Matching powers in a factorization for a sextic potential on the line

(a) A particle on the line has H = −d²/dx² + V with V = x⁶ + x⁴ − 5x²/2 (ħ²/2m = 1). E₀ is its lowest energy. Choose the factorization so as to cancel as much of V as possible. Does it give E₀ exactly?
(b) As in (a), with V = x⁶ + 2x⁴ − 7x²/4.
(c) As in (a), with V = x⁶ + 4x⁴ + 5x²/4.

Bounds are rounded outwards (lower ones down, upper ones up). Gaps and percentages come from the rounded numbers as printed.

(a) The ground state has no node, so work among even states. By symmetry all formulas are written for x > 0.

For real W(x), integrating ‖ψ′ + Wψ‖² by parts gives H = A†A + U, with A = d/dx + W and U = V + W′ − W² (W(0) = 0 leaves no boundary term). As A†A ≥ 0, E₀ ≥ inf U, and a number lies under U if the difference can be written with no negative term. Take W = ax³ + bx, and cancel the coefficients in U of
  x⁶: 1 − a² = 0, take a = 1
  x⁴: 1 − 2ab = 1 − 2b = 0, so b = 1/2

With W = x³ + x/2,
  W′ = 3x² + 1/2 and W² = x⁶ + x⁴ + x²/4
  U = x²/4 + 1/2
  U − 1/2 = x²/4 ≥ 0
so E₀ ≥ 1/2 = 0.5, though not with equality, as U isn't constant.

It pays to cancel less. For W = 29x³/30 + 17x/30,
  W′ = 29x²/10 + 17/30 and W² = 841x⁶/900 + 493x⁴/450 + 289x²/900
  U = 59x⁶/900 − 43x⁴/450 + 71x²/900 + 17/30
  U − 17/30 = 59x⁶/900 − 43x⁴/450 + 71x²/900 = (59/900)x²(x² − 43/59)² + 13x²/295 ≥ 0
so E₀ ≥ 17/30 > 0.566.

Upper bound. The mean energy of any trial state is at least E₀. The state ψ = e^(−ax²/2) has ⟨xⁿ⁺²⟩/⟨xⁿ⟩ = (n + 1)/(2a), and kinetic energy a/2. So ⟨H⟩ = a/2 + 15/(8a³) + 3/(4a²) − 5/(4a), which has a minimum near a = 1.73, and a = 2 gives E₀ ≤ 1 + 15/64 + 3/16 − 5/8 = 51/64 < 0.797.

A more flexible state does better. Take ψ = (1 + 3x²/2)φ with φ = e^(−3x²/2), so that ψ′/φ = −9x³/2. Averaging over the normalized φ², ⟨xⁿ⁺²⟩/⟨xⁿ⟩ = (n + 1)/6, so ⟨x²⟩ = 1/6, ⟨x⁴⟩ = 1/12, ⟨x⁶⟩ = 5/72, ⟨x⁸⟩ = 35/432 and ⟨x¹⁰⟩ = 35/288. Then
  norm = ⟨9x⁴/4 + 3x² + 1⟩ = 3/16 + 1/2 + 1 = 27/16
  kinetic = ⟨81x⁶/4⟩ = 45/32
  potential = ⟨9x¹⁰/4 + 21x⁸/4 − 13x⁶/8 − 13x⁴/2 − 5x²/2⟩ = 35/128 + 245/576 − 65/576 − 13/24 − 5/12 = −143/384
and E₀ ≤ (45/32 − 143/384)/(27/16) = 397/648 < 0.613.

So 0.566 ≤ E₀ ≤ 0.613, a gap of 3.1% of the zero-point energy (1.52). Numerically (uncertified) E₀ ≈ 0.5900. On the same scale the lower bounds 0.500 and 0.566 miss it by 5.9% and 1.6%, and the upper bounds 0.797 and 0.613 by 14% and 1.5%.

(b) Take W = ax³ + bx, and cancel the coefficients in U of
  x⁶: 1 − a² = 0, take a = 1
  x⁴: 2 − 2ab = 2 − 2b = 0, so b = 1

With W = x³ + x,
  W′ = 3x² + 1 and W² = x⁶ + 2x⁴ + x²
  U = x²/4 + 1
  U − 1 = x²/4 ≥ 0
so E₀ ≥ 1, though not with equality, as U isn't constant.

It pays to cancel less. For W = 29x³/30 + 16x/15,
  W′ = 29x²/10 + 16/15 and W² = 841x⁶/900 + 464x⁴/225 + 256x²/225
  U = 59x⁶/900 − 14x⁴/225 + 11x²/900 + 16/15
  U − 17/16 = 59x⁶/900 − 14x⁴/225 + 11x²/900 + 1/240 = (59/900)x²(x² − 1/2)² + (1/300)(x² − 5/8)² + 11/3840 ≥ 0
so E₀ ≥ 17/16 = 1.0625.

Upper bound. The state ψ = e^(−ax²/2) has ⟨xⁿ⁺²⟩/⟨xⁿ⟩ = (n + 1)/(2a), and kinetic energy a/2. So ⟨H⟩ = a/2 + 15/(8a³) + 3/(2a²) − 7/(8a), which has a minimum near a = 2.01, and a = 2 gives E₀ ≤ 1 + 15/64 + 3/8 − 7/16 = 75/64 < 1.1719.

A more flexible state does better. Take ψ = (1 + 3x²/2)φ with φ = e^(−7x²/4), so that ψ′/φ = −21x³/4 − x/2. Averaging over the normalized φ², ⟨xⁿ⁺²⟩/⟨xⁿ⟩ = (n + 1)/7, so ⟨x²⟩ = 1/7, ⟨x⁴⟩ = 3/49, ⟨x⁶⟩ = 15/343, ⟨x⁸⟩ = 15/343 and ⟨x¹⁰⟩ = 135/2401. Then
  norm = ⟨9x⁴/4 + 3x² + 1⟩ = 27/196 + 3/7 + 1 = 307/196
  kinetic = ⟨441x⁶/16 + 21x⁴/4 + x²/4⟩ = 135/112 + 9/28 + 1/28 = 25/16
  potential = ⟨9x¹⁰/4 + 15x⁸/2 + 49x⁶/16 − 13x⁴/4 − 7x²/4⟩ = 1215/9604 + 225/686 + 15/112 − 39/196 − 1/4 = 5357/38416
and E₀ ≤ (25/16 + 5357/38416)/(307/196) = 32691/30086 < 1.0866.

So 1.0625 ≤ E₀ ≤ 1.0866, a gap of 1.7% of the zero-point energy (1.40). Numerically (uncertified) E₀ ≈ 1.07153. On the same scale the lower bounds 1.0000 and 1.0625 miss it by 5.1% and 0.65%, and the upper bounds 1.1719 and 1.0866 by 7.2% and 1.1%.

(c) Take W = ax³ + bx, and cancel the coefficients in U of
  x⁶: 1 − a² = 0, take a = 1
  x⁴: 4 − 2ab = 4 − 2b = 0, so b = 2

With W = x³ + 2x,
  W′ = 3x² + 2 and W² = x⁶ + 4x⁴ + 4x²
  U = x²/4 + 2
  U − 2 = x²/4 ≥ 0
so E₀ ≥ 2, though not with equality, as U isn't constant.

It pays to cancel less. For W = 24x³/25 + 51x/25,
  W′ = 72x²/25 + 51/25 and W² = 576x⁶/625 + 2448x⁴/625 + 2601x²/625
  U = 49x⁶/625 + 52x⁴/625 − 79x²/2500 + 51/25
  U − 61/30 = 49x⁶/625 + 52x⁴/625 − 79x²/2500 + 1/150 = (x² − 1/4)²(49x²/625 + 8/75) + 59x⁴/3750 + 101x²/6000 ≥ 0
so E₀ ≥ 61/30 > 2.0333.

Upper bound. The state ψ = e^(−ax²/2) has ⟨xⁿ⁺²⟩/⟨xⁿ⟩ = (n + 1)/(2a), and kinetic energy a/2. So ⟨H⟩ = a/2 + 15/(8a³) + 3/a² + 5/(8a), which has a minimum near a = 2.69, and a = 5/2 gives E₀ ≤ 5/4 + 3/25 + 12/25 + 1/4 = 21/10 = 2.1.

A more flexible state does better. Take ψ = (1 + x²)φ with φ = e^(−2x²), so that ψ′/φ = −4x³ − 2x. Averaging over the normalized φ², ⟨xⁿ⁺²⟩/⟨xⁿ⟩ = (n + 1)/8, so ⟨x²⟩ = 1/8, ⟨x⁴⟩ = 3/64, ⟨x⁶⟩ = 15/512, ⟨x⁸⟩ = 105/4096 and ⟨x¹⁰⟩ = 945/32768. Then
  norm = ⟨x⁴ + 2x² + 1⟩ = 3/64 + 1/4 + 1 = 83/64
  kinetic = ⟨16x⁶ + 16x⁴ + 4x²⟩ = 15/32 + 3/4 + 1/2 = 55/32
  potential = ⟨x¹⁰ + 6x⁸ + 41x⁶/4 + 13x⁴/2 + 5x²/4⟩ = 945/32768 + 315/2048 + 615/2048 + 39/128 + 5/32 = 30929/32768
and E₀ ≤ (55/32 + 30929/32768)/(83/64) = 87249/42496 < 2.0532.

So 2.0333 ≤ E₀ ≤ 2.0532, a gap of 0.97% of the zero-point energy. Numerically (uncertified) E₀ ≈ 2.04901. On the same scale the lower bounds 2.0000 and 2.0333 miss it by 2.4% and 0.77%, and the upper bounds 2.1000 and 2.0532 by 2.5% and 0.20%.